Consistent marginals for the XZ chain in a field

Each site n ∈ ℤ has a spin ½, with Pauli matrices Xₙ, Yₙ, Zₙ, and

H = Σₙ [−XₙXₙ₊₁ + 0.75 ZₙZₙ₊₁ − 0.75 Zₙ].

Bound the ground-state energy per site, e, by requiring a cluster's density matrix to look translation invariant.

Gaps and percentages come from the printed, rounded numbers, unless stated otherwise.

On sites 1, 2, 3, sharing each term equally among its copies gives

K = −(1/2) (X₁X₂ + X₂X₃) + (3/8) (Z₁Z₂ + Z₂Z₃) − (1/4) (Z₁ + Z₂ + Z₃),

whose translates add up to H. The sectors of K begin at −1.078 for even parity of the number of steps down from all spins up and −1.474 for odd. The lowest is a root of 8λ³ − 2λ² − 21λ − 1. So e ≥ −1.474 (bounds are verified and rounded outwards). Averaged over translations, the true state has the same reduced density matrix (marginal) on sites 1, 2 and on 2, 3, and minimizing ⟨K⟩ under that condition raises the bound to −1.310. To see what matters, each row below requires one more operator to have the same mean on all its copies in the cluster. Each was picked for its gain and simplicity, from up to 13 tried at that step.

operator | copies' means in the previous optimal density matrix | e ≥ | part of the full gain so far
Zₙ | 0.66, −0.39, 0.66 | −1.310 | 100%

The multipliers of these conditions add terms that cancel between translates. Rounded, they give the certificate

K′ = −0.5 X₁X₂ − 0.5 X₂X₃ + 0.375 Z₁Z₂ + 0.375 Z₂Z₃ − 0.15 Z₁ − 0.45 Z₂ − 0.15 Z₃.

On ↑↑↓, ↑↓↑, ↓↑↑, ↓↓↓ the matrix is [[−0.45, −0.5, 0, −0.5], [−0.5, −0.6, −0.5, 0], [0, −0.5, −0.45, −0.5], [−0.5, 0, −0.5, 1.5]]. The sectors of K′ begin at −1.275 for even parity and −1.321 for odd. The lowest is a root of 200λ³ − 90λ² − 461λ + 9. So e ≥ −1.321. The last row's −1.310 uses the multipliers before rounding, in a separate certificate.

On sites 1…4, equal shares give −1.3221, and equal marginals on 1, 2, 3 and on 2, 3, 4 give −1.2631.

operator | copies' means in the previous optimal density matrix | e ≥ | part of the full gain so far | lost if only this row is dropped (from unrounded values)
YₙYₙ₊₁ | 0.75, 0.17, 0.75 | −1.2767 | 77% | 2%
Zₙ | 0.28, 0.03, 0.03, 0.28 | −1.2664 | 94% | 5%
XₙXₙ₊₁ | 0.817, 0.806, 0.817 | −1.2647 | 97% | 3%
ZₙZₙ₊₁ | −0.531, −0.540, −0.531 | −1.2631 | 100% | 3%

Rounded, the multipliers of these conditions give

K″ = −0.14 X₁X₂ − 0.72 X₂X₃ − 0.14 X₃X₄ + 0.44 Z₁Z₂ − 0.13 Z₂Z₃ + 0.44 Z₃Z₄ − 0.16 Z₁ − 0.215 Z₂ − 0.215 Z₃ − 0.16 Z₄ + 0.14 Y₁Y₂ − 0.28 Y₂Y₃ + 0.14 Y₃Y₄.

The sectors of K″ begin at −1.2634 for even parity and −1.254 for odd. So e ≥ −1.2634. The last row's −1.2631 uses the multipliers before rounding, in a separate certificate.

Matrix-product states of bond dimension χ give e ≤ −1.196 (χ = 2) and −1.200 (χ = 4 to 32). The best product state found has −1.080, so the correlation energy is about 0.120. The table's three lower bounds impose no condition, equal means for the terms of H, and equal marginals. The gap from the third to −1.200 is given relative to the correlation energy.

cluster | states | no condition | terms of H | marginals | gap | time
1, 2 | 4 | −1.75 | −1.75 | −1.75 | 458% | 0.4 s
1, 2, 3 | 8 | −1.474 | −1.310 | −1.310 | 92% | 0.02 s
1…4 | 16 | −1.3221 | −1.2642 | −1.2631 | 53% | 0.03 s
1…5 | 32 | −1.339 | −1.243 | −1.242 | 35% | 0.04 s
1…6 | 64 | −1.265 | −1.221 | −1.220 | 17% | 0.07 s
1…7 | 128 | −1.284 | −1.221 | −1.220 | 17% | 0.5 s

Hence −1.220 ≤ e ≤ −1.200. The lower bound comes from the marginals on sites 1…7, by a separate certificate that is not printed. On sites 1…7, operators outside H close 5% of the gap left at −1.221.

uncertified mean | optimum on 3 spins | on 7 | trial state
XₙXₙ₊₁ | 0.826 | 0.814 | 0.838
ZₙZₙ₊₁ | −0.476 | −0.399 | −0.335
Zₙ | 0.168 | 0.141 | 0.148

The optimum has entropy 0.76 bits on sites 1, 2, 3 but 1.13 on 1, 2, a drop that no translation-invariant state can have. On 1…7 the drop is 0.99 bits.

With coefficient g on O = Zₙ, equal marginals within sites 1…6 and freshly optimized trial states with χ ≤ 16 give:

g | e ≥ | e ≤ | product state | gap | ⟨O⟩ at the optimum | in the trial state
−0.375 | −1.190 | −1.159 | −1.020 | 22% | 0.029 | 0.072
−0.75 | −1.220 | −1.200 | −1.080 | 17% | 0.141 | 0.148
−1.125 | −1.286 | −1.272 | −1.181 | 15% | 0.242 | 0.234
−1.5 | −1.395 | −1.377 | −1.321 | 32% | 0.316 | 0.332
−2.25 | −1.72615 | −1.72354 | −1.72321 | 791% | 0.575 | 0.627